Anticommutation bounds for Ising bonds with mixed axes in a field on a 12-site fragment of the square lattice

With Pauli matrices X, Y, Z on 12 sites, H is the sum of
2XᵢXⱼ on i–j = 2–8, 3–9, 4–10, 5–11, 6–12
ZᵢZⱼ on i–j = 3–4, 4–5
2YᵢYⱼ on i–j = 1–2, 2–3, 5–6, 6–7, 8–9, 9–10, 10–11, 11–12
−2Zᵢ on every site
Bound its lowest eigenvalue E₀.

Bounds, including those on the stars' eigenvalues, are rounded outwards (lower ones down, upper ones up). Percentages come from the printed bounds.

The 27 terms alone give E₀ ≥ −25×2 − 2×1 = −52. If strings P anticommute in pairs, (Σ cP)² = Σ c². Split H into such groups, and add up their minima:
  2X₂X₈ + 2Y₂Y₃ − 2Z₂ ≥ −√12
  2X₃X₉ + 2Y₉Y₁₀ − 2Z₉ ≥ −√12
  2X₄X₁₀ + 2Y₁₀Y₁₁ − 2Z₁₀ ≥ −√12
  2X₅X₁₁ + 2Y₁₁Y₁₂ − 2Z₁₁ ≥ −√12
  2X₆X₁₂ + 2Y₅Y₆ − 2Z₆ ≥ −√12
  2Y₁Y₂ − 2Z₁ ≥ −√8
  2Y₆Y₇ − 2Z₇ ≥ −√8
  2Y₈Y₉ − 2Z₈ ≥ −√8
  the 6 terms left, one by one, ≥ −10
So E₀ ≥ −5×√12 − 2×1 − 3×√8 − 4×2 ≥ −35.806.

Halving some terms between two groups does better:
  X₂X₈ + Y₁Y₂ − 2Z₂ ≥ −√6
  X₂X₈ + 2Y₈Y₉ − 2Z₈ ≥ −3
  X₃X₉ + Y₂Y₃ − 2Z₃ ≥ −√6
  X₃X₉ + 2Y₉Y₁₀ − 2Z₉ ≥ −3
  X₄X₁₀ + 2Y₁₀Y₁₁ − 2Z₁₀ ≥ −3
  X₄X₁₀ − 2Z₄ ≥ −√5
  X₅X₁₁ + Y₅Y₆ − 2Z₅ ≥ −√6
  X₅X₁₁ + Y₁₁Y₁₂ − 2Z₁₁ ≥ −√6
  X₆X₁₂ + Y₆Y₇ − 2Z₆ ≥ −√6
  X₆X₁₂ + Y₁₁Y₁₂ − 2Z₁₂ ≥ −√6
  Z₃Z₄ + Y₂Y₃ ≥ −√2
  Z₄Z₅ + Y₅Y₆ ≥ −√2
  Y₁Y₂ − 2Z₁ ≥ −√5
  Y₆Y₇ − 2Z₇ ≥ −√5
So E₀ ≥ −6×√6 − 3×3 − 3×√5 − 2×√2 ≥ −33.234.

Or split H into stars, each with the field on a site and half of each of its bonds. Their lowest eigenvalues are at least −2.237 for {1,7}, −3.001 for {2,6,9,10,11}, −2.873 for {3,5}, −3.163 for {4} and −2.45 for {8,12}, so E₀ ≥ −33.288.

From above, take a stabilizer state with Z₁ = Z₂ = Z₃ = Z₅ = Z₆ = Z₇ = Z₈ = Z₉ = Z₁₁ = Z₁₂ = +1 and X₄X₁₀ = −1. The other 16 terms average 0, as each anticommutes with one of these (X₂X₈ with Z₂, X₃X₉ with Z₃, X₅X₁₁ with Z₅, X₆X₁₂ with Z₆, Z₃Z₄ with X₄X₁₀, Z₄Z₅ with X₄X₁₀, Y₁Y₂ with Z₁, Y₂Y₃ with Z₂, …). So E₀ ≤ −11×2 = −22.

A Lanczos vector on 4096 states certifies E₀ ≤ −28.53704. Relative to that upper bound, the groups are 16% off, the stars 17% and the stabilizer state 23%. A moment bound minimizes ⟨H⟩ requiring only ⟨O†O⟩ ≥ 0, for O in the span of 1 and:
  the 36 single Paulis (115 moments after symmetry): E₀ ≥ −31.496, 10% off
  the 27 terms, knowing only which anticommute (Lovász): E₀ ≥ −32.785, 15% off
  the terms, with their true products (170 moments): E₀ ≥ −29.995, 5.1% off
  + all strings on a site or bond (1362 moments, 1 s): E₀ ≥ −28.587, 0.18% off
  + products of touching terms (1731 moments, 2 s): E₀ ≥ −28.566, 0.10% off

Uncertified means of each type of term:
term | Lovász | last relaxation | a ground state
XX | −0.357 | −0.418 | −0.415
ZZ | −0.822 | 0.544 | 0.563
YY | −0.528 | −0.462 | −0.456
Z | 0.796 | 0.753 | 0.759